Local energies of the spin-1 Heisenberg asymmetric sawtooth chain with single-ion anisotropy and a field along z

Each cell n ∈ ℤ has spins aₙ and bₙ of length 1 (ħ = 1), and

H = Σₙ [aₙ·bₙ + 0.5 bₙ·aₙ₊₁ + 2 [aₙ·aₙ₊₁ + (aᶻₙ)² + (bᶻₙ)²] − aᶻₙ − bᶻₙ].

Bound the ground-state energy per cell, e, by Barta's inequality with Jastrow functions.

Bounds are rounded outwards (lower ones down, upper ones up). Gaps come from the printed bounds.

No pattern of turns by π about z, repeating every one or two cells, makes all off-diagonal elements negative. So replace each by minus its size, which gives an energy e′ ≤ e. The gaps below include e − e′. The ground state is then nonnegative, so for any ψ > 0, e′ is an average of the local energy Hψ/ψ per cell over configurations, and at least its minimum. For spins of length s and z component m, put ψ = φ Π √binomial(2s, s + m). A step from m to m ± 1 then contributes s ∓ m in place of a square root. A pattern lists the sites in the order a₁, b₁, a₂, … and repeats. In patterns, +, 0 and − are m = 1, 0 and −1.

For φ = 1 the local energy is 5.5 on ++, 1.5 on +0, −2.5 on 0+, −3.5 on 00, −4.5 on ++−+ and −5.5 on +0−+, and a search of all patterns finds nothing lower than −5.5.

For φ = Πₙ u^(bᶻₙ) v^((aᶻₙ)²) w^((bᶻₙ)²), lowering aᶻₙ and raising bᶻₙ multiplies φ by u v^(−2aᶻₙ + 1) w^(2bᶻₙ + 1); lowering bᶻₙ and raising aᶻₙ₊₁, by u⁻¹ v^(2aᶻₙ₊₁ + 1) w^(−2bᶻₙ + 1); lowering aᶻₙ and raising aᶻₙ₊₁, by v^(−2aᶻₙ + 2aᶻₙ₊₁ + 2) (with the values before the move).

pattern | local energy | at u = 5/4, v = 6/5, w = 2/3
++ | 5.5 | 5.5000
+0 | 3 − 1.5uv⁻¹w | 1.9583
+− | 4.5 − 3uv⁻¹w⁻¹ | −0.1875
0+ | 1 − 1.5u⁻¹vw⁻¹ − 2v² | −4.0400
00 | −0.75(u⁻¹vw + uvw) − 2v² | −4.1100
+0−+ | 0.25 − u⁻¹v⁻¹w⁻¹ − 0.25u⁻¹v⁻¹w − 4v⁻² − 0.5uv⁻¹w | −3.9861
+−−+ | 1.5 − u⁻¹v⁻¹w⁻¹ − 4v⁻² − uv⁻¹w⁻¹ | −3.8403
0+00 | 0.5 − 0.75u⁻¹vw⁻¹ − 0.375(u⁻¹vw + uvw) − 2v² | −4.0750

Each piece of the local energy depends on at most three consecutive spins, so a configuration is a path through overlapping words, and the lowest is a cycle. The table shows a few, including the lowest from a search of them all, the pattern 00, so e ≥ −4.11.

A matrix-product state of bond dimension 32 gives e ≤ −1.973. Each row below optimizes one factor for every product of z components of its type, but for the conserved total, whose factor affects only ⟨H⟩. Distances count places in the order above. The factors printed above were simplified, so a row of the same type can do better. A gap is the distance to −1.973 as a fraction of that bound's depth below the infinite-temperature energy of 8/3.

products | factors | e ≥ | gap | some lowest patterns | time
one site | 3 | −4.026 | 44% | 0+, 00, +0−+ | 0.02 s
pairs, distance ≤ 1 | 5 | −3.823 | 40% | 0+, 00, +0−+ | 0.03 s
pairs, distance ≤ 2 | 7 | −2.951 | 21% | +0−+00, 0+0000, ++−0−++− | 0.1 s
pairs, distance ≤ 3 | 9 | −2.950 | 21% | +000−+, +0−+00, 0+0000 | 0.7 s
degree ≤ 4, distance ≤ 1 | 11 | −3.771 | 39% | 0+, 00, ++−+ | 0.1 s
degree ≤ 4, distance ≤ 2 | 27 | −2.933 | 21% | 00, ++−000, +00+−0 | 1 s

So local energies and that state give −2.933 ≤ e ≤ −1.973. The lower bound comes from the optimized factors of the row “degree ≤ 4, distance ≤ 2”, by a separate certificate that is not printed. For comparison, locally translation-invariant density matrices on six spins give e ≥ −2.168 (2 s), a gap of 0.195, which is 4.9 times narrower than the 0.960 of local energies. Altogether, with those density matrices, −2.168 ≤ e ≤ −1.973.